The lowest π level of charges 6 and −1 at R = 0.49, by local energies

In atomic units and in the 3D continuum, one electron has h = −∇²/2 − 6/r₁ + 1/r₂, with the two centres fixed 0.49 apart. Bound its lowest energy E with angular momentum 1 about the axis.

Final and intermediate bounds are rounded outwards (lower ones down, upper ones up), with their coefficients and those of P rounded in the safe direction. Gaps come from the printed bounds.

1. One centre. Dropping 1/r₂ leaves an atom, whose lowest level here has n = 2: E ≥ −6²/8 = −4.5.

2. Separation. Put ξ = (r₁ + r₂)/0.49, η = (r₂ − r₁)/0.49, x = (1 − η)/2 and ψ = ρe^(iφ)·(ξ + c)^σ·e^(βη − pξ)P(x), with σ = 2.45/(2p) − 2. Then hψ/ψ + 2p²/0.49² = (GP/P − f)/(2r₁r₂), where y = 1/(ξ + c),
f = σ[2pc + σ + 3 − 2(p(c² − 1) + c(σ + 1))y + (σ − 1)(c² − 1)y²] and GP = x(1 − x)(4(p² − β²)P + 4βP′ − P″) + (1 − 2x)((4β − 3.43)P − 2P′).
By Barta's inequality, P > 0 and GP ≥ P·max f prove that h, at angular momentum 1, is at least −2p²/R², with R the distance between the centres. P comes from the power series, and a polynomial is nonnegative on [0, 1] if its coefficients' running sums are. Here ρ and φ are cylindrical coordinates.
At p = 0.67, σ = 2.45/1.34 − 2 ≈ −0.17164, and c = 0.7 gives f ≤ −0.646 + 0.082y − 0.102y² ≤ −0.629 for 0 < y ≤ 1/1.7.
With β = 0.8, P = 1 has GP + 0.629P = 0.399 − 0.3044x + 0.7644x², with running sums 0.399, 0.0946, 0.859.
So E ≥ −2·0.67²/0.49² = −8978/2401 ≥ −3.73928.
At p = 0.638, σ = 2.45/1.276 − 2 ≈ −0.079937, and c = 0.6 gives f ≤ −0.2946 + 0.0230y − 0.0552y² ≤ −0.2922 for 0 < y ≤ 1/1.6.
With β = 0.6, P = 1 − 0.37x has GP + 0.2922P = 0.0022 + 0.153162x − 0.13200112x² + 0.06962512x³, with running sums 0.0022, 0.155362, 0.02336088, 0.092986.
So E ≥ −2·0.638²/0.49² ≥ −3.39063.
At p = 0.6345, σ = 2.45/1.269 − 2 ≈ −0.069346, and c = 0.63 gives f ≤ −0.25866 + 0.02825y − 0.04472y² ≤ −0.25419 for 0 < y ≤ 1/1.63.
With β = 0.6, P = 1 − 0.388x + 0.008x² has GP + 0.25419P = 0.00019 + 0.00017528x + 0.007652452x² + 0.045542956x³ − 0.001362888x⁴, with running sums 0.00019, 0.00036528, 0.008017732, 0.053560688, 0.0521978.
So E ≥ −2·0.6345²/0.49² ≥ −3.35353.
At p = 0.6341, σ = 2.45/1.2682 − 2 ≈ −0.068128, and c = 0.63 gives f ≤ −0.25417 + 0.02789y − 0.04388y² ≤ −0.24973 for 0 < y ≤ 1/1.63.
With β = 0.6, P = 1 − 0.3902x + 0.0059x² − 0.0016x³ has GP + 0.24973P = 0.00013 + 0.000112594x + 0.000570317152x² + 0.011438436164x³ + 0.0069615157x⁴ + 0.000269329984x⁵, with running sums 0.00013, 0.000242594, 0.000812911152, 0.012251347316, 0.019212863016, 0.019482193.
So E ≥ −2·0.6341²/0.49² ≥ −3.34930.

3. A trial state. Take ρe^(iφ)·e^(−0.65ξ)Y with Y = 1 + 0.9η + 0.3η². The volume element is (ξ² − η²)dξ dη. So for charges Z₁ and Z₂ and a decay rate w in ξ, ⟨h⟩ = 2⟨w²(ξ² − 1) + (1 − η²)Y′²/Y² − R(Z₁ + Z₂)ξ − R(Z₁ − Z₂)η⟩/(R²⟨ξ² − η²⟩), with separate averages over ξ and η. The prefactor is harmonic, so it only changes the weights. The weight (ξ² − 1)e^(−1.3ξ) on ξ > 1 gives ⟨ξ⟩ = 859/299 and ⟨ξ²⟩ = 38247/3887. Also
Y² = 1 + 1.8η + 1.41η² + 0.54η³ + 0.09η⁴ and (1 − η²)Y′² = 0.81 + 1.08η − 0.45η² − 1.08η³ − 0.36η⁴.
The weight (1 − η²)Y² has mean 2257/2625 on |η| < 1, and gives ⟨η⟩ = 711/2257, ⟨η²⟩ = 569/2257 and ⟨(1 − η²)Y′²/Y²⟩ = 1206/2257. So
⟨h⟩ ≈ 2(0.65²·8.8397222 + 0.53433762 − 2.45·2.8729097 − 3.43·0.31501994)/(0.49²(9.8397222 − 0.25210456)), and ⟨h⟩ ≤ −3.34495.

Result: −3.34930 ≤ E ≤ −3.34495. Relative to the trial state's total binding, 3.34495, the gaps are 34.5% (one centre), 11.8% (P of degree 0), 1.4% (P of degree 1), 0.26% (P of degree 2) and 0.13% (P of degree 3). Numerical separation gives −3.34701 (uncertified), 0.00229 above the lower bound and 0.00206 below the upper. At p = 0.6341, the best functions of ξ and η would have max f ≈ −0.250204 and min GP/P ≈ −0.247578 (uncertified), where the proof has −0.24973 for both.
With the centres' own energy −6/0.49, the total lies between −15.59420 and −15.58984, at least 11.08984 below the separated limit −9/2.

Second case. One electron has h = −∇²/2 − 6/r₁ + 1/r₂, with the two centres fixed 0.98 apart.

1. One centre. As in the last case.

2. Separation. Put ξ = (r₁ + r₂)/0.98, η = (r₂ − r₁)/0.98, x = (1 − η)/2 and ψ = ρe^(iφ)·(ξ + c)^σ·e^(βη − pξ)P(x), with σ = 4.9/(2p) − 2. Then hψ/ψ + 2p²/0.98² = (GP/P − f)/(2r₁r₂), where y = 1/(ξ + c),
f = σ[2pc + σ + 3 − 2(p(c² − 1) + c(σ + 1))y + (σ − 1)(c² − 1)y²] and GP = x(1 − x)(4(p² − β²)P + 4βP′ − P″) + (1 − 2x)((4β − 6.86)P − 2P′).
At p = 1.35, σ = 4.9/2.7 − 2 ≈ −0.18519, and c = 0.8 gives f ≤ −0.921 + 0.062y − 0.079y² ≤ −0.908 for 0 < y ≤ 1/1.8.
With β = 1.5, P = 1 has GP + 0.908P = 0.048 + 0.01x + 1.71x², with running sums 0.048, 0.058, 1.768.
So E ≥ −2·1.35²/0.98² ≥ −3.79530.
At p = 1.332, σ = 4.9/2.664 − 2 ≈ −0.16066, and c = 0.8 gives f ≤ −0.7985 + 0.0617y − 0.0671y² ≤ −0.7843 for 0 < y ≤ 1/1.8.
With β = 1.3, P = 1 − 0.438x has GP + 0.7843P = 0.0003 + 0.0108526x + 0.338983552x² + 0.147560448x³, with running sums 0.0003, 0.0111526, 0.350136152, 0.4976966.
So E ≥ −2·1.332²/0.98² ≥ −3.69477.
At p = 1.3282, σ = 4.9/2.6564 − 2 ≈ −0.15540, and c = 0.79 gives f ≤ −0.76815 + 0.05221y − 0.06749y² ≤ −0.75805 for 0 < y ≤ 1/1.79.
With β = 1.3, P = 1 − 0.451x − 0.021x² has GP + 0.75805P = 0.00005 + 0.00004041x + 0.00825609704x² + 0.2761582128x³ + 0.00622568016x⁴, with running sums 0.00005, 0.00009041, 0.00834650704, 0.28450471984, 0.2907304.
So E ≥ −2·1.3282²/0.98² ≥ −3.67371.
At p = 1.3268, σ = 4.9/2.6536 − 2 ≈ −0.15345, and c = 0.79 gives f ≤ −0.75849 + 0.05219y − 0.06653y² ≤ −0.74825 for 0 < y ≤ 1/1.79.
With β = 1.2, P = 1 − 0.656x + 0.081x² − 0.016x³ has GP + 0.74825P = 0.00025 + 0.00330096x − 0.00288969176x² + 0.00324201152x³ + 0.04016548288x⁴ + 0.02050548736x⁵, with running sums 0.00025, 0.00355096, 0.00066126824, 0.00390327976, 0.04406876264, 0.06457425.
So E ≥ −2·1.3268²/0.98² ≥ −3.66597.

3. A trial state. Take ρe^(iφ)·e^(−1.38ξ)Y with Y = 1 + 1.6η + 1.4η² + 0.7η³. The weight (ξ² − 1)e^(−2.76ξ) on ξ > 1 gives ⟨ξ⟩ = 3937/2162 and ⟨ξ²⟩ ≈ 3.639129. Also
Y² = 1 + 3.2η + 5.36η² + 5.88η³ + 4.2η⁴ + 1.96η⁵ + 0.49η⁶ and (1 − η²)Y′² = 2.56 + 8.96η + 12η² + 2.8η³ − 10.15η⁴ − 11.76η⁵ − 4.41η⁶.
The weight (1 − η²)Y² has mean 3683/2250 on |η| < 1, and gives ⟨η⟩ = 64/127, ⟨η²⟩ ≈ 0.3560727 and ⟨(1 − η²)Y′²/Y²⟩ = 5820/3683. So
⟨h⟩ ≈ 2(1.38²·2.639129 + 1.580234 − 4.9·1.820999 − 6.86·0.5039370)/(0.98²(3.639129 − 0.3560727)), and ⟨h⟩ ≤ −3.66230.

Result: −3.66597 ≤ E ≤ −3.6623. Relative to the trial state's total binding, 3.6623, the gaps are 22.9% (one centre), 3.6% (P of degree 0), 0.89% (P of degree 1), 0.31% (P of degree 2) and 0.10% (P of degree 3). Numerical separation gives −3.66396 (uncertified). At p = 1.3268, the best functions of ξ and η would have max f ≈ −0.748646 and min GP/P ≈ −0.745476 (uncertified), where the proof has −0.74825 for both.
With the centres' own energy −6/0.98, the total lies between −9.78842 and −9.78474, at least 5.28474 below the separated limit −9/2.